Proving Temple's hypothesis for ¹Σ⁺, ³Σ⁺ and ³Π in LiH₂³⁺ (line, R = 1.25 bohr)

Two electrons move in the continuum around fixed nuclei: Li, H(1) and H(2) lie on a line in that order, with spacing R, where R = 1.25. In atomic units Ĥ = h₁ + h₂ + 1/r₁₂, with h = −∇²/2 − 3/r_Li − 1/r_H(1) − 1/r_H(2). Energies omit the nuclear repulsion, 1/1.25 + 3/1.25 + 3/2.5 = 4.4. The point group is C∞v, of whose rotations about the z axis only multiples of 45° are used to sort the states. In each of the sectors ¹Σ⁺ (totally symmetric), ³Σ⁺ and ³Π (transforming like x), the levels are E₀ ≤ E₁ ≤ …, with each multiplet counted once. How much repulsion must a bound on E₁ keep for Temple's inequality to bound E₀?

Bounds are rounded outwards (lower ones and ρ down, upper ones up). Gaps and widths come from the printed numbers, and the gaps are rounded up.

For a normalized ψ of K symmetrized correlated Gaussians, λ = ⟨Ĥ⟩ is an upper bound and r = (Ĥ − λ)ψ is the residual. If λ < ρ ≤ E₁, then (Ĥ − E₀)(Ĥ − ρ) ≥ 0, which gives Temple's E₀ ≥ λ − ‖r‖²/(ρ − λ). Even with half its kinetic energy, h is certified to stay above −11. So with T the electrons' kinetic energy and any s > 0, Ĥ + c ≥ (T + s)/2 for c = 22 + s/2. Dividing the product by Ĥ + c discounts the residual's short wavelengths, and gives the weighted bound E₀ ≥ λ − μ(ρ + c)/(ρ − λ) for a certified μ ≥ 2⟨r|(T + s)⁻¹|r⟩. Both norms are rounded up far enough to cover the rounding of λ.

The states of h below −0.62 are counted by the eigenvalues above 1 of its Birman–Schwinger kernel. Expanding that in 1950 Sturmians, with a bound on the rest, shows that eigenvalue number 30 is at most 0.976, so there are only 29: 9×σ + 6×π + 3×δ + φ. Gaussian orbitals |i⟩ approximate those, and 4×σ + 2×π more, marked °, allow for correlation. Bounds on their residuals prove h ≥ Σ eᵢ|i⟩⟨i| − 0.62(1 − P), where P projects on all 37. These are the main ones used below, with their radius about the centre of charge, their mean inverse distance from each kind of centre (which shows where they sit) and their e:

orbital | √⟨r²⟩ | ⟨1/r_Li⟩ | ⟨1/r_H(1)⟩ | ⟨1/r_H(2)⟩ | e
1σ | 0.911 | 2.97 | 0.84 | 0.41 | −5.723
2σ | 1.24 | 0.84 | 1.45 | 0.86 | −3.018
1π | 1.61 | 0.82 | 0.69 | 0.43 | −2.136
3σ | 2.08 | 0.70 | 0.67 | 0.71 | −1.915
4σ | 2.1 | 0.74 | 0.58 | 0.73 | −1.812
2π | 2.4 | 0.50 | 0.54 | 0.52 | −1.368
5σ | 2.8 | 0.47 | 0.58 | 0.42 | −1.325
3π | 3.4 | 0.41 | 0.38 | 0.28 | −1.075
6σ | 4.1 | 0.38 | 0.32 | 0.26 | −0.967
7σ | 4.1 | 0.34 | 0.35 | 0.41 | −0.906
4π | 3.6 | 0.34 | 0.34 | 0.36 | −0.823
5π | 4.6 | 0.29 | 0.30 | 0.29 | −0.765
10σ° | 2.5 | 1.08 | 0.93 | 0.62 | −0.470
12σ° | 1.9 | 1.45 | 1.23 | 0.90 | −0.258
7π° | 2.4 | 0.96 | 0.86 | 0.47 | −0.163

Without repulsion a configuration has its bare energy, the sum of its e. A state with an electron outside P is only known to lie above −5.723 − 0.62 = −6.343, a ceiling on every bound from these orbitals. Bazley's projection restores part of the repulsion: by Cauchy–Schwarz, 1/r₁₂ is at least the operator that is (Q r₁₂ Q)⁻¹ on a set Q of configurations and 0 elsewhere, so that replacement lowers every level. A bound is set either by an eigenvalue of the matrix inside Q or by something left outside. Q starts from the lowest two configurations. Each later step adds the lowest one outside if that holds the bound down, and otherwise the one that gains most at that step. The first few give a certificate: with their bare energies D on a diagonal and a rounded matrix M ≥ Q r₁₂ Q, completing squares in D + M⁻¹ − x leaves as many negative ones as there are eigenvalues below x. That is done with the exact M⁻¹ and shown rounded, without terms under 0.0005, and rounding M and x can leave it a little below the table's row for the same configurations. The conclusions use each table's last row, and not these short certificates. Each table also shows how far below λ the two bounds on E₀ fall with that ρ, rounded up.

¹Σ⁺ has 13·14/2 (σ⊗σ) + 8·9/2 (π⊗π) + 3·4/2 (δ⊗δ) + 1·2/2 (φ⊗φ) = 134 configurations. With K = 256 (27 s), λ = −9.74665370, ‖r‖² = 0.302, s = 5, c = 24.5 and μ = 7.44×10⁻⁷.

added to Q | its bare energy | ρ set by | ρ | ρ − λ | Temple gap | weighted gap
nothing |  | 1σ 2σ | −8.741 | 1.00565370 | 0.301 | 0.00001166
(1σ)² | −5.723 − 5.723 = −11.446 | 1σ 2σ | −8.741 | 1.00565370 | 0.301 | 0.00001166
1σ 2σ | −5.723 − 3.018 = −8.741 | Q's matrix | −8.089 | 1.65765370 | 0.183 | 0.00000737
1σ 3σ | −5.723 − 1.915 = −7.638 | Q's matrix | −8.073 | 1.67365370 | 0.181 | 0.00000731
1σ 4σ | −5.723 − 1.812 = −7.535 | Q's matrix | −8.060 | 1.68665370 | 0.180 | 0.00000726
1σ 12σ° | −5.723 − 0.258 = −5.981 | Q's matrix | −8.056 | 1.69065370 | 0.179 | 0.00000724
1σ 7σ | −5.723 − 0.906 = −6.629 | Q's matrix | −8.052 | 1.69465370 | 0.179 | 0.00000723
all 134 |  | Q's matrix | −8.003 | 1.74365370 | 0.174 | 0.00000704

Dropping the repulsion already gives ρ > λ. For the first three, with x = −8.074:

rows of M | rows of M⁻¹, to four decimals | diagonal of D + M⁻¹ − x
0.738  −0.157  0.088 | 1.3862  0.1278  −0.0332 | −1.9858
−0.157  1.590  −0.436 | 0.1278  0.6808  0.1430 | 0.0138
0.088  −0.436  1.997 | −0.0332  0.1430  0.5334 | 0.9694

The quadratic form is about −1.986(v₁ − 0.064v₂ + 0.017v₃)² + 0.970(v₃ + 0.145v₂)² + 0.0015v₂². Outside Q nothing is below 1σ 4σ at −7.535, so E₁ ≥ −8.074, against the table's −8.073.

³Σ⁺ has 13·12/2 (σ⊗σ) + 8·7/2 (π⊗π) + 3·2/2 (δ⊗δ) = 109 configurations. With K = 256 (27 s), λ = −8.0884029, ‖r‖² = 0.313, s = 5, c = 24.5 and μ = 4.61×10⁻⁶.

added to Q | its bare energy | ρ set by | ρ | ρ − λ | Temple gap | weighted gap
nothing |  | 1σ 3σ | −7.638 | 0.4504029 | 0.695 | 0.0001726
1σ 2σ | −5.723 − 3.018 = −8.741 | 1σ 3σ | −7.638 | 0.4504029 | 0.695 | 0.0001726
1σ 3σ | −5.723 − 1.915 = −7.638 | 1σ 4σ | −7.535 | 0.5534029 | 0.566 | 0.0001414
1σ 4σ | −5.723 − 1.812 = −7.535 | Q's matrix | −7.139 | 0.9494029 | 0.330 | 0.0000843
1σ 10σ° | −5.723 − 0.470 = −6.193 | Q's matrix | −7.133 | 0.9554029 | 0.328 | 0.0000838
1σ 6σ | −5.723 − 0.967 = −6.690 | Q's matrix | −7.126 | 0.9624029 | 0.326 | 0.0000833
1σ 7σ | −5.723 − 0.906 = −6.629 | Q's matrix | −7.119 | 0.9694029 | 0.323 | 0.0000827
all 109 |  | Q's matrix | −7.088 | 1.0004029 | 0.313 | 0.0000803

Dropping the repulsion already gives ρ > λ. For the first three, with x = −7.14:

rows of M | rows of M⁻¹, to four decimals | diagonal of D + M⁻¹ − x
1.695  −0.372  −0.273 | 0.6234  0.1038  0.0659 | −0.9776
−0.372  2.064  0.268 | 0.1038  0.5097  −0.0501 | 0.0117
−0.273  0.268  2.161 | 0.0659  −0.0501  0.4773 | 0.0823

The quadratic form is about −0.978(v₁ − 0.106v₂ − 0.067v₃)² + 0.0867(v₃ − 0.497v₂)² + 0.0013v₂². Outside Q nothing is below 1σ 5σ at −7.048, so E₁ ≥ −7.14, against the table's −7.139.

³Π has 13·8 (σ⊗π) + 8·3 (π⊗δ) + 3·1 (δ⊗φ) = 131 configurations. With K = 256 (40 s), λ = −7.179277, ‖r‖² = 0.289, s = 5, c = 24.5 and μ = 1.07×10⁻⁵. This ψ also reaches ³Φ, which Bazley's bound puts above −6.343.

added to Q | its bare energy | ρ set by | ρ | ρ − λ | Temple gap | weighted gap
nothing |  | 1σ 2π | −7.091 | 0.088277 | 3.28 | 0.002111
1σ 1π | −5.723 − 2.136 = −7.859 | 1σ 2π | −7.091 | 0.088277 | 3.28 | 0.002111
1σ 2π | −5.723 − 1.368 = −7.091 | 1σ 3π | −6.798 | 0.381277 | 0.758 | 0.000497
1σ 3π | −5.723 − 1.075 = −6.798 | Q's matrix | −6.676 | 0.503277 | 0.575 | 0.000379
1σ 5π | −5.723 − 0.765 = −6.488 | Q's matrix | −6.669 | 0.510277 | 0.567 | 0.000374
1σ 7π° | −5.723 − 0.163 = −5.886 | Q's matrix | −6.661 | 0.518277 | 0.558 | 0.000369
1σ 4π | −5.723 − 0.823 = −6.546 | Q's matrix | −6.658 | 0.521277 | 0.555 | 0.000367
all 131 |  | Q's matrix | −6.648 | 0.531277 | 0.544 | 0.000360

Dropping the repulsion already gives ρ > λ. For the first three, with x = −6.676:

rows of M | rows of M⁻¹, to four decimals | diagonal of D + M⁻¹ − x
1.624  −0.287  −0.388 | 0.6454  0.0675  0.0739 | −0.5376
−0.287  2.510  0.214 | 0.0675  0.4078  −0.0191 | −0.0072
−0.388  0.214  3.192 | 0.0739  −0.0191  0.3236 | 0.2016

The quadratic form is about −0.538(v₁ − 0.126v₂ − 0.137v₃)² + 0.212(v₃ − 0.047v₂)² + 0.0008v₂². Outside Q nothing is below 1σ 4π at −6.546, so E₁ ≥ −6.676.

Below, E₀ is enclosed by λ and the smallest gap. Separate Ritz calculations bound E₁ from above. The width of E₀'s enclosure is given relative to the ionization energy (the ion's ground energy, from a separate trial function, less this level's upper bound: −5.721 + 9.746 = 4.025 for ¹Σ⁺, −5.721 + 8.088 = 2.367 for ³Σ⁺, −5.721 + 7.179 = 1.458 for ³Π).

sector | leading configurations of E₀ → E₁ (uncertified) | E₀ | width | E₁ | E₁ − E₀
¹Σ⁺ | (1σ)² (96%) → 1σ 2σ (90%) | [−9.74666074, −9.74665370] | 0.00017% | [−8.003, −7.970] | [1.743, 1.777]
³Σ⁺ | 1σ 2σ (97%) → 1σ 3σ (72%) | [−8.0884832, −8.0884029] | 0.0034% | [−7.088, −7.066] | [1.000, 1.023]
³Π | 1σ 1π (94%) → 1σ 2π (89%) | [−7.179637, −7.179277] | 0.025% | [−6.648, −6.632] | [0.531, 0.548]

The lowest triplet is ³Σ⁺, as the same methods give ³Π ≥ −7.179637, ³Δ ≥ −6.512 and at least −6.343 in every other sector.